Bottom of the lowest band, from local energies, in a hexagonal lattice with space group P6/m

A particle in the infinite continuum has H = −∇² + V, where

V = −2.5 C₁ − 0.6 C₂
C₁ = [cos x + cos y + cos(x − y)] cos z
C₂ = cos(3x − y) + cos(2x − 3y) + cos(x + 2y)

The coordinates are the phases bᵢ·r of the cell's reciprocal basis, so ∇² = ∂x² + ∂x∂y + ∂y² + 0.5∂z², with energies in units of ħ²b₁²/2m. Reciprocal vectors G = (h, j, l) have integer entries, and |G|² = h² + hj + j² + 0.5l². Bound the least energy E₀, which is measured from V's mean.

Bounds are rounded outwards (lower ones down, upper ones up). Percentages come from the printed numbers.

Term by term, V ≥ v = −(2.5×3 + 0.6×3) = −9.3. To improve on E₀ ≥ −9.3, write H = (∇ + ∇S)†·(∇ + ∇S) + ε, with S real and periodic. Here ε = V + ∇²S − |∇S|² is the local energy of exp(−S). The first term is nonnegative and annihilates exp(−S), so min ε ≤ E₀ ≤ max ε (Barta).

Build S from C₁ and C₂. Each symmetrized wave C below has −∇²C = tC, so its coefficient in ∇Cᵢ·∇Cⱼ is that in CᵢCⱼ times (tᵢ + tⱼ − t)/2.

wave | t | size at most
C₁ | 1.5 | 3
C₂ | 7 | 3
C₃ = cos x + cos y + cos(x − y) | 1 | 3
C₄ = cos 2z | 2 | 1
C₅ = cos(2x − y) + cos(x − 2y) + cos(x + y) | 3 | 3
C₆ = [cos x + cos y + cos(x − y)] cos 2z | 3 | 3
C₇ = [cos(2x − y) + cos(x − 2y) + cos(x + y)] cos z | 3.5 | 3
C₈ = cos 2x + cos 2y + cos(2x − 2y) | 4 | 3
C₉ = [cos 2x + cos 2y + cos(2x − 2y)] cos z | 4.5 | 3
C₁₀ = [cos(2x − y) + cos(x − 2y) + cos(x + y)] cos 2z | 5 | 3
C₁₁ = [cos 2x + cos 2y + cos(2x − 2y)] cos 2z | 6 | 3
C₁₂ = [cos(3x − 2y) + cos(2x + y) + cos(x − 3y)] cos z | 7.5 | 3
C₁₃ = [cos 3x + cos 3y + cos(3x − 3y)] cos z | 9.5 | 3
C₁₄ = [cos(4x − 2y) + cos(2x − 4y) + cos(2x + 2y)] cos z | 12.5 | 3
C₁₅ = [cos(4x − y) + cos(3x − 4y) + cos(x + 3y)] cos z | 13.5 | 3
C₁₆ = cos(5x − 4y) + cos(4x + y) + cos(x − 5y) | 21 | 3
C₁₇ = cos(6x − 2y) + cos(4x − 6y) + cos(2x + 4y) | 28 | 3

C₁² = 3/4 + (1/2) C₃ + (3/4) C₄ + (1/2) C₅ + (1/2) C₆ + (1/4) C₈ + (1/2) C₁₀ + (1/4) C₁₁, so |∇C₁|² = 9/8 + (1/2) C₃ + (3/8) C₄ − (1/8) C₈ − (1/2) C₁₀ − (3/8) C₁₁
C₁C₂ = (1/2) C₇ + (1/2) C₉ + (1/2) C₁₂ + (1/2) C₁₃ + (1/2) C₁₄ + (1/2) C₁₅, so ∇C₁·∇C₂ = (5/4) C₇ + C₉ + (1/4) C₁₂ − (1/4) C₁₃ − C₁₄ − (5/4) C₁₅
C₂² = 3/2 + C₂ + C₁₆ + (1/2) C₁₇, so |∇C₂|² = 21/2 + (7/2) C₂ − (7/2) C₁₆ − (7/2) C₁₇

For S = s₁C₁ + s₂C₂, ε has mean −1.125 s₁² − 10.5 s₂², and its terms include C₁ times −2.5 − 1.5 s₁ and C₂ times −0.6 − 7 s₂ − 3.5 s₂².

The coefficients −5/3 and −3/35 would make ∇²S cancel V. Tuned for a term-by-term estimate, S = −0.15 C₁ − 0.089 C₂ gives
ε = −0.108483 − 2.275 C₁ − 0.0047235 C₂ − 0.01125 C₃ − 0.0084375 C₄ − 0.033375 C₇ + 0.0028125 C₈ − 0.0267 C₉ + 0.01125 C₁₀ + 0.0084375 C₁₁ − 0.006675 C₁₂ + 0.006675 C₁₃ + 0.0267 C₁₄ + 0.033375 C₁₅ + 0.0277235 C₁₆ + 0.0277235 C₁₇.
The waves add up to at most 7.516 in size, so E₀ ≥ −7.63.

Tuned for the true minimum, S = −0.85 C₁ − 0.066 C₂ gives
ε = −0.8585505 − 1.225 C₁ − 0.153246 C₂ − 0.36125 C₃ − 0.2709375 C₄ − 0.14025 C₇ + 0.0903125 C₈ − 0.1122 C₉ + 0.36125 C₁₀ + 0.2709375 C₁₁ − 0.02805 C₁₂ + 0.02805 C₁₃ + 0.1122 C₁₄ + 0.14025 C₁₅ + 0.015246 C₁₆ + 0.015246 C₁₇.
Subdivision proves −4.72 ≤ ε ≤ 3.3 everywhere.

Since min ε is concave in S, it can be maximized numerically, and then proved by subdivision. The listed waves join S in order of their terms' sizes in the last ε above. The shortfall is measured from the upper end of −4.2079 ≤ E₀ ≤ −4.2078, which Ritz's method and a Schur complement give in 460 fully symmetric functions (the ground state is positive, so it has that symmetry).

waves in S | rounded coefficients of C₁, C₂ | E₀ ≥ | relative shortfall | time
C₁ and C₂ | −0.85, −0.065 | −4.714 | 12% | 0.2 s
+ C₃, C₁₀ | −1.00, −0.029 | −4.402 | 4.6% | 2.3 s
+ C₇, C₁₁, C₁₅ | −1.1, −0.05 | −4.298 | 2.1% | 0.8 s
+ C₄, C₈, C₉, C₁₂, C₁₄ | −1.0, −0.06 | −4.275 | 1.6% | 0.8 s

Add one wave to C₁ and C₂ and optimize again, for six of the 15 others. C₃ with a rounded coefficient of −0.35 gives E₀ ≥ −4.529 (removing 37% of the shortfall), C₇ with 0.050 gives −4.693 (4.1%), C₉ with 0.042 gives −4.680 (6.7%), C₁₀ with 0.060 gives −4.567 (29%), C₁₁ with 0.070 gives −4.484 (45%) and C₁₅ with 0.017 gives −4.613 (20%).

Second-order perturbation theory gives −2.5²×(3/4)/1.5 − 0.6²×(3/2)/7 ≈ −3.202, which is provably too high, by about 24% of |E₀|.